A copper complex with 13 nuclei, in a field

An electron spin 1/2 has H = 300 Sᶻ + Σ A S·I (model values, MHz) with 8 × ³⁵Cl (I = 3/2, A = 4), 4 × ³⁵Cl (I = 3/2, A = 1) and 1 × ⁶³Cu (I = 3/2, A = −10). Bound the lowest energy E at M = Sᶻ + Σ Iᶻ = −14, 0 and 14.

Bounds are rounded outwards (lower ones down, upper ones up), and the pieces' minima and the coefficients in Hψ/ψ are rounded down. Gains and percentages come from the printed bounds.

A star of bonds has no sign problem, so by Perron–Frobenius each group's total spin K is maximal in the lowest state, K = (12, 6, 3/2). Give each a piece A S·K + βSᶻ − μm, with m = Sᶻ + Kᶻ. These sum to H − μM if Σβ = 300 + 2μ, and then E ≥ μM + the sum of their minima. Their lower Breit–Rabi levels are −A/4 − μm − ½√(A²(K+½)² + 2Aβm + β²), or AK/2 ± β/2 − μm in the stretched states m = ±(K+½). With μ = 0, β = (253, 47, 0) gives E ≥ −150.821 − 26.558 − 7.500 = −184.879 at every M.

Barta's bound is E ≥ min Hψ/ψ for any ψ > 0, with the off-diagonal elements made negative. View a group as 2K qubits with n up, and take ψ = Π zⁿ. To the diagonal energy, flip-flops add −Σ|A|z(2K − n)/2 with the electron up, and −Σ|A|n/(2z) with it down.

M = −14. The basis state Sᶻ = −1/2, Kᶻ = (−6, −6, −3/2) gives E ≤ −(300 − 4×6 − 1×6 + 10×3/2)/2 = −142.5. With μ = −2.18 the minima are:
  A = 4, β = 296.74, at m = −13/2: −1 − 14.17 − ½√(50² − 15430.48 + 296.74²) ≥ −152.214
  A = 1, β = 5.6, at m = −11/2: −0.25 − 11.99 − ½√(6.5² − 61.6 + 5.6²) ≥ −13.973
  A = −10, β = −6.7, at m = −2 (stretched): −7.5 + 3.35 − 4.36 ≥ −8.510
So E ≥ −152.214 − 13.973 − 8.510 + 30.52 = −144.177. With z = (5.4, 0.27, 1), Hψ/ψ is at least:
  electron up, Σn = 5: −145.32 + 12.8n₁ + 0.635n₂, least at (0, 2, 3): −144.05
  electron down, Σn = 6: −130.5 − 2.371n₁ − 2.352n₂, least at (6, 0, 0): −144.726
So E ≥ −144.726 by Barta. Diagonalizing 40 states certifies [−144.17358, −144.17357], with ⟨Kᶻ⟩ ≈ (−6.02, −5.99, −1.49).

M = 0. The basis state Sᶻ = −1/2, Kᶻ = (8, −6, −3/2) gives E ≤ −(300 + 4×8 − 1×6 + 10×3/2)/2 = −170.5. With μ = −1.8 the minima are:
  A = 4, β = 295.66, at m = 15/2: −1 + 13.5 − ½√(50² + 17739.6 + 295.66²) ≥ −151.554
  A = 1, β = 6.51, at m = −13/2 (stretched): 3 − 3.255 − 11.7 ≥ −11.955
  A = −10, β = −5.77, at m = −2 (stretched): −7.5 + 2.885 − 3.6 ≥ −8.215
So E ≥ −151.554 − 11.955 − 8.215 = −171.724. With z = (7.6, 1, 1), Hψ/ψ is at least:
  electron up, Σn = 19: −255.3 + 17.2n₁ + n₂, least at (4, 12, 3): −174.5
  electron down, Σn = 20: −130.5 − 2.264n₁ − n₂, least at (20, 0, 0): −175.78
So E ≥ −175.78 by Barta. Diagonalizing 104 states certifies [−171.72343, −171.72342], with ⟨Kᶻ⟩ ≈ (7.98, −5.99, −1.49).

M = 14. The basis state Sᶻ = −1/2, Kᶻ = (12, 4, −3/2) gives E ≤ −(300 + 4×12 + 1×4 + 10×3/2)/2 = −183.5. With μ = −0.48 the minima are:
  A = 4, β = 223.5, at m = 23/2: −1 + 5.52 − ½√(50² + 20562 + 223.5²) ≥ −130.586
  A = 1, β = 77.3, at m = 7/2: −0.25 + 1.68 − ½√(6.5² + 541.1 + 77.3²) ≥ −39.063
  A = −10, β = −1.76, at m = −2 (stretched): −7.5 + 0.88 − 0.96 ≥ −7.580
So E ≥ −130.586 − 39.063 − 7.580 − 6.72 = −183.949. With z = (28.56, 117.2, 1), Hψ/ψ is at least:
  electron up, Σn = 33: −1958.58 + 59.12n₁ + 59.1n₂, least at (18, 12, 3): −185.22
  electron down, Σn = 34: −130.5 − 2.071n₁ − 0.505n₂, least at (24, 10, 0): −185.254
So E ≥ −185.254 by Barta. Diagonalizing 40 states certifies [−183.79571, −183.79570], with ⟨Kᶻ⟩ ≈ (12.00, 4.00, −1.50).

Each bound's distance from the upper end of E's enclosure, relative to that end's gain below the basis state. The last two bounds optimize a log ψ that is quadratic in the n's:
M | gain | pieces | Barta | quadratic, lower | quadratic, upper
−14 | 1.67357 | 0.20% | 33% | −144.17358 (<0.01%) | −144.17357 (<0.01%)
0 | 1.22342 | 0.047% | 332% | −171.72344 (<0.01%) | −171.72342 (<0.01%)
14 | 0.2957 | 52% | 493% | −183.868 (24%) | −183.79567 (0.010%)